Is there a gap in a chain of 2 species with biased exchange?

Each site of an infinite chain has the states |0⟩, |1⟩, and H = Σhᵢ, where hᵢ acts on 2 consecutive sites as P₁ + (1/4)P₂, with orthogonal projectors on
P₁: |01⟩ − 4|10⟩
P₂: |11⟩
Bound Δ, the infimum of the positive spectrum over all finite defects and domain walls between zero-energy states.

All bounds are rounded outwards (lower ones down, upper ones up). The percentage after “at least” comes from the printed bounds, and is rounded down.

The moves conserve the count N(1). Up to period 3, the repeating pattern on which no term acts is 0.

Upper bounds. H maps a finite defect in such patterns only to other shapes and positions of it, and any positive level among these is at least Δ (z is the Bloch phase per step, tried at ±1). A search of hundreds of defects for low levels gave this example:
- …000 1 000… only hops, in steps of 1. On it 17H = 17 − 4z − 4z⁻¹. At z = 1 this is 9/17.

On 3 sites, h₁+h₂ splits the strings on which it acts into connected classes:
001 010 100: [[1,−4,0], [−4,17,−4], [0,−4,16]]/17, eigenvalues 0, 13/17, 21/17
011 101 110: [[21,−16,0], [−16,68,−16], [0,−16,81]]/68, characteristic polynomial 4624x³ − 11560x² + 8125x − 1317, eigenvalues 0.231, 0.902, 1.37
111: 1/2

On 4 sites, h₁+h₂+h₃ has these classes:
0001 0010 0100 1000: [[1,−4,0,0], [−4,17,−4,0], [0,−4,17,−4], [0,0,−4,16]]/17, characteristic polynomial x(x − 1)(289x² − 578x + 257), eigenvalues 0, (17 − 4√2)/17, 1, (17 + 4√2)/17
0011 0101 0110 1001 1010 1100: [[21,−16,0,0,0,0], [−16,72,−16,−16,0,0], [0,−16,85,0,−16,0], [0,−16,0,68,−16,0], [0,0,−16,−16,132,−16], [0,0,0,0,−16,81]]/68, characteristic polynomial (1156x² − 3757x + 2762)(4624x⁴ − 16184x³ + 19429x² − 9058x + 1237), eigenvalues 0.229, 0.737, 1.12, 1.13, …
0111 1011 1101 1110: [[38,−16,0,0], [−16,85,−16,0], [0,−16,85,−16], [0,0,−16,98]]/68, eigenvalues 0.479, 0.987, 1.38, 1.66
1111: 3/4

Lower bounds. Let εₘ be the least nonzero level of m consecutive terms with open ends. Terms more than 1 apart commute, so their products are ≥ 0, and ‖h‖ ≤ 1. Squaring the block and adding its translates, as Knabe did, then gives Δ ≥ (mεₘ − 1)/(m − 1). Gosset and Mozgunov's weights j(m + 1 − j) on the terms give (275/288)(ε₉ − 3/55) at m = 9. A semidefinite program also finds a γ for which H² − γH splits into positive m-term pieces and positive distant products, so Δ ≥ γ.
m | largest matrix | εₘ ≥ | in the class of | Knabe | Gosset–Mozgunov | unknowns in the program | γ | seconds
2 | 3 | 0.2309 | 011 | none | none | 2 | 0.529411 | 0.02
3 | 6 | 0.2289 | 0011 | none | none | – | not run | <0.01
4 | 10 | 0.2287 | 00011 | none | 0.0341 | – | not run | <0.01
5 | 20 | 0.2287 | 000011 | 0.0358 | 0.0938 | – | not run | <0.01
6 | 35 | 0.2287 | 0000011 | 0.0744 | 0.126 | – | not run | 0.01
7 | 70 | 0.2287 | 00000011 | 0.100 | 0.145 | – | not run | 0.02
8 | 126 | 0.2287 | 000000011 | 0.118 | 0.157 | – | not run | 0.05
9 | 252 | 0.2287 | 0000000011 | 0.132 | 0.166 | – | not run | 0.1

A short certificate, checked exactly, is M = {h₁,h₂} + ΣᵢΣ_P aᵢ(P) g(P) Pᵢ ≥ 0, where h = Σg(P) P:
projector | g | a₁, a₂ | g − Σa
P₁ | 1 | 4/17, 4/17 | 9/17
P₂ | 1/4 | −1/2, 15/68 | 9/17
The anticommutators have total weight 1 at distance 1, as in H², and farther terms commute and have products ≥ 0. So the translates of M add up to at most H² − (9/17)H, and Δ ≥ 9/17. On each class of connected states on which a term acts, M is
001 010 100: [[4,−20,16], [−20,100,−80], [16,−80,64]]/289, eigenvalues 0 (×2), 168/289
011 101 110: [[455,−592,256], [−592,1600,−1552], [256,−1552,2622]]/4624, eigenvalues 0.0195, 0.162, 0.830
111: 15/272

The certificate meets the defect's level, so Δ = 9/17 exactly. The level ε₉ ≤ 0.2288, with ≈0, ≈0, ≈0, ≈0, ≈0, ≈0, <1, 4, 96% of its energy on successive terms, lies at least 56% below Δ: the ends put it inside the bulk gap.